Proving Temple's hypothesis for ¹Σg⁺, ³Σu⁺ and ¹Σu⁺ in two electrons on five charges 5/4 (line, R = 1.5 bohr)

Two electrons move in the continuum around fixed point charges: X(1), X(2), X(3), X(4) and X(5) lie on a line in that order, with spacing R, where R = 1.5. In atomic units Ĥ = h₁ + h₂ + 1/r₁₂, with h = −∇²/2 − (5/4)/r_X(1) − (5/4)/r_X(2) − (5/4)/r_X(3) − (5/4)/r_X(4) − (5/4)/r_X(5). Energies omit the Coulomb energy among the centres, 4·(25/16)/1.5 + 3·(25/16)/3 + 2·(25/16)/4.5 + (25/16)/6 ≈ 6.684. The point group is D∞h, of whose rotations about the z axis only multiples of 45° are used to sort the states. In each of the sectors ¹Σg⁺ (totally symmetric), ³Σu⁺ (transforming like z) and ¹Σu⁺, the levels are E₀ ≤ E₁ ≤ …, with each multiplet counted once. How much repulsion must a bound on E₁ keep for Temple's inequality to bound E₀?

Bounds are rounded outwards (lower ones and ρ down, upper ones up). Gaps and widths come from the printed numbers, and the gaps are rounded up.

For a normalized ψ of K symmetrized correlated Gaussians, λ = ⟨Ĥ⟩ is an upper bound and r = (Ĥ − λ)ψ is the residual. If λ < ρ ≤ E₁, then (Ĥ − E₀)(Ĥ − ρ) ≥ 0, which gives Temple's E₀ ≥ λ − ‖r‖²/(ρ − λ). Even with half its kinetic energy, h is certified to stay above −4.7. So with T the electrons' kinetic energy and any s > 0, Ĥ + c ≥ (T + s)/2 for c = 9.4 + s/2. Dividing the product by Ĥ + c discounts the residual's short wavelengths, and gives the weighted bound E₀ ≥ λ − μ(ρ + c)/(ρ − λ) for a certified μ ≥ 2⟨r|(T + s)⁻¹|r⟩. Both norms are rounded up far enough to cover the rounding of λ.

The states of h below −1 are counted by the eigenvalues above 1 of its Birman–Schwinger kernel. Expanding that in 1425 Sturmians, with a bound on the rest, shows that eigenvalue number 24 is at most 0.986, so there are only 23: 5×σg + 4×σu + 3×πu + 2×πg + δg + δu. Gaussian orbitals |i⟩ approximate those, and 2×σg + πg more allow for correlation. Bounds on their residuals prove h ≥ Σ eᵢ|i⟩⟨i| − 1(1 − P), where P projects on all 27. These are the main ones used below, with their radius about the centre of charge, their mean inverse distance from each kind of centre (which shows where they sit) and their e:

orbital | √⟨r²⟩ | ⟨1/r_X(1)⟩ | ⟨1/r_X(2)⟩ | ⟨1/r_X(3)⟩ | e
1σg | 1.40 | 0.38 | 0.79 | 1.16 | −3.385
1σu | 2.07 | 0.52 | 0.87 | 0.58 | −3.012
2σg | 2.44 | 0.65 | 0.60 | 0.75 | −2.590
2σu | 2.89 | 0.72 | 0.55 | 0.47 | −2.110
3σg | 2.9 | 0.57 | 0.67 | 0.64 | −1.721

Without repulsion a configuration has its bare energy, the sum of its e. A state with an electron outside P is only known to lie above −3.385 − 1 = −4.385, a ceiling on every bound from these orbitals. Bazley's projection restores part of the repulsion: by Cauchy–Schwarz, 1/r₁₂ is at least the operator that is (Q r₁₂ Q)⁻¹ on a set Q of configurations and 0 elsewhere, so that replacement lowers every level. A bound is set either by an eigenvalue of the matrix inside Q or by something left outside. Q starts from the lowest two configurations. Each later step adds the lowest one outside if that holds the bound down, and otherwise the one that gains most at that step. The first few give a certificate: with their bare energies D on a diagonal and a rounded matrix M ≥ Q r₁₂ Q, completing squares in D + M⁻¹ − x leaves as many negative ones as there are eigenvalues below x. That is done with the exact M⁻¹ and shown rounded, without terms under 0.0005, and rounding M and x can leave it a little below the table's row for the same configurations. The conclusions use each table's last row, and not these short certificates. Each table also shows how far below λ the two bounds on E₀ fall with that ρ, rounded up.

¹Σg⁺ has 7·8/2 (σg⊗σg) + 4·5/2 (σu⊗σu) + 3·4/2 (πu⊗πu) + 3·4/2 (πg⊗πg) + 1·2/2 (δg⊗δg) + 1·2/2 (δu⊗δu) = 52 configurations. With K = 256 (87 s), λ = −6.1384448, ‖r‖² = 0.0368, s = 2, c = 10.4 and μ = 5.87×10⁻⁶.

added to Q | its bare energy | ρ set by | ρ | ρ − λ | Temple gap | weighted gap
nothing |  | (1σu)² | −6.024 | 0.1144448 | 0.322 | 0.0002245
(1σg)² | −3.385 − 3.385 = −6.770 | (1σu)² | −6.024 | 0.1144448 | 0.322 | 0.0002245
(1σu)² | −3.012 − 3.012 = −6.024 | 1σg 2σg | −5.975 | 0.1634448 | 0.226 | 0.0001590
1σg 2σg | −3.385 − 2.590 = −5.975 | Q's matrix | −5.633 | 0.5054448 | 0.0729 | 0.0000554
1σu 2σu | −3.012 − 2.110 = −5.122 | Q's matrix | −5.614 | 0.5244448 | 0.0702 | 0.0000536
(2σg)² | −2.590 − 2.590 = −5.180 | Q's matrix | −5.600 | 0.5384448 | 0.0684 | 0.0000524
2σg 3σg | −2.590 − 1.721 = −4.311 | Q's matrix | −5.595 | 0.5434448 | 0.0678 | 0.0000520
all 52 |  | Q's matrix | −5.573 | 0.5654448 | 0.0651 | 0.0000502

Dropping the repulsion already gives ρ > λ. For the first three, with x = −5.634:

rows of M | rows of M⁻¹, to four decimals | diagonal of D + M⁻¹ − x
1.776  −0.547  0.535 | 0.6247  0.0994  −0.1030 | −0.5113
−0.547  2.556  −0.852 | 0.0994  0.4590  0.1395 | 0.0690
0.535  −0.852  2.423 | −0.1030  0.1395  0.4845 | 0.1435

The quadratic form is about −0.511(v₁ − 0.194v₂ + 0.201v₃)² + 0.164(v₃ + 0.727v₂)² + 0.0014v₂². Outside Q nothing is below (2σg)² at −5.180, so E₁ ≥ −5.634, against the table's −5.633.

³Σu⁺ has 7·4 (σg⊗σu) + 3·3 (πu⊗πg) + 1·1 (δg⊗δu) = 38 configurations. With K = 256 (91 s), λ = −6.0066079, ‖r‖² = 0.0323, s = 2, c = 10.4 and μ = 3.51×10⁻⁶.

added to Q | its bare energy | ρ set by | ρ | ρ − λ | Temple gap | weighted gap
nothing |  | 1σu 2σg | −5.602 | 0.4046079 | 0.0799 | 0.0000417
1σg 1σu | −3.385 − 3.012 = −6.397 | 1σu 2σg | −5.602 | 0.4046079 | 0.0799 | 0.0000417
1σu 2σg | −3.012 − 2.590 = −5.602 | 1σg 2σu | −5.495 | 0.5116079 | 0.0632 | 0.0000337
1σg 2σu | −3.385 − 2.110 = −5.495 | Q's matrix | −5.291 | 0.7156079 | 0.0452 | 0.0000251
2σg 2σu | −2.590 − 2.110 = −4.700 | Q's matrix | −5.268 | 0.7386079 | 0.0438 | 0.0000244
1σu 3σg | −3.012 − 1.721 = −4.733 | Q's matrix | −5.264 | 0.7426079 | 0.0435 | 0.0000243
2σu 3σg | −2.110 − 1.721 = −3.831 | Q's matrix | −5.260 | 0.7466079 | 0.0433 | 0.0000242
all 38 |  | Q's matrix | −5.256 | 0.7506079 | 0.0431 | 0.0000241

Dropping the repulsion already gives ρ > λ. For the first three, with x = −5.292:

rows of M | rows of M⁻¹, to four decimals | diagonal of D + M⁻¹ − x
2.82  −0.83  0.45 | 0.3866  0.0846  −0.0448 | −0.7184
−0.83  3.54  −0.48 | 0.0846  0.3073  0.0367 | −0.0027
0.45  −0.48  2.98 | −0.0448  0.0367  0.3482 | 0.1452

The quadratic form is about −0.718(v₁ − 0.118v₂ + 0.062v₃)² + 0.148(v₃ + 0.212v₂)² + 0.0006v₂². Outside Q nothing is below 1σu 3σg at −4.733, so E₁ ≥ −5.292, against the table's −5.291.

¹Σu⁺ has 7·4 (σg⊗σu) + 3·3 (πu⊗πg) + 1·1 (δg⊗δu) = 38 configurations. With K = 256 (95 s), λ = −5.7330418, ‖r‖² = 0.0465, s = 2, c = 10.4 and μ = 7.96×10⁻⁶.

added to Q | its bare energy | ρ set by | ρ | ρ − λ | Temple gap | weighted gap
nothing |  | 1σu 2σg | −5.602 | 0.1310418 | 0.355 | 0.0002915
1σg 1σu | −3.385 − 3.012 = −6.397 | 1σu 2σg | −5.602 | 0.1310418 | 0.355 | 0.0002915
1σu 2σg | −3.012 − 2.590 = −5.602 | 1σg 2σu | −5.495 | 0.2380418 | 0.196 | 0.0001641
1σg 2σu | −3.385 − 2.110 = −5.495 | Q's matrix | −5.165 | 0.5680418 | 0.0819 | 0.0000734
1σu 3σg | −3.012 − 1.721 = −4.733 | Q's matrix | −5.137 | 0.5960418 | 0.0781 | 0.0000703
2σu 3σg | −2.110 − 1.721 = −3.831 | Q's matrix | −5.135 | 0.5980418 | 0.0778 | 0.0000701
2σg 2σu | −2.590 − 2.110 = −4.700 | Q's matrix | −5.131 | 0.6020418 | 0.0773 | 0.0000697
all 38 |  | Q's matrix | −5.117 | 0.6160418 | 0.0755 | 0.0000683

Dropping the repulsion already gives ρ > λ. For the first three, with x = −5.166:

rows of M | rows of M⁻¹, to four decimals | diagonal of D + M⁻¹ − x
1.713  −0.372  0.594 | 0.6398  0.0772  −0.1132 | −0.5912
−0.372  2.076  −0.686 | 0.0772  0.5320  0.1105 | 0.0960
0.594  −0.686  2.889 | −0.1132  0.1105  0.3956 | 0.0666

The quadratic form is about −0.591(v₁ − 0.131v₂ + 0.191v₃)² + 0.106(v₂ + 0.901v₃)² + 0.0021v₃². Outside Q nothing is below 1σu 3σg at −4.733, so E₁ ≥ −5.166, against the table's −5.165.

Below, E₀ is enclosed by λ and the smallest gap. Separate Ritz calculations bound E₁ from above. The width of E₀'s enclosure is given relative to the ionization energy (the ion's ground energy, from a separate trial function, less this level's upper bound: −3.384 + 6.138 = 2.754 for ¹Σg⁺, −3.384 + 6.006 = 2.622 for ³Σu⁺, −3.384 + 5.733 = 2.349 for ¹Σu⁺).

sector | leading configurations of E₀ → E₁ (uncertified) | E₀ | width | E₁ | E₁ − E₀
¹Σg⁺ | (1σg)² (85%) → (1σu)² (53%) | [−6.1384950, −6.1384448] | 0.0018% | [−5.573, −5.532] | [0.565, 0.607]
³Σu⁺ | 1σg 1σu (97%) → 1σu 2σg (91%) | [−6.0066320, −6.0066079] | 0.00092% | [−5.256, −5.241] | [0.750, 0.766]
¹Σu⁺ | 1σg 1σu (87%) → 1σg 2σu (44%) | [−5.7331101, −5.7330418] | 0.0029% | [−5.117, −5.064] | [0.616, 0.670]

The lowest triplet is ³Σu⁺, as the same methods give ³Σg⁺ ≥ −5.572, ³Πu ≥ −4.929, ³Πg ≥ −4.687 and at least −4.385 in every other sector.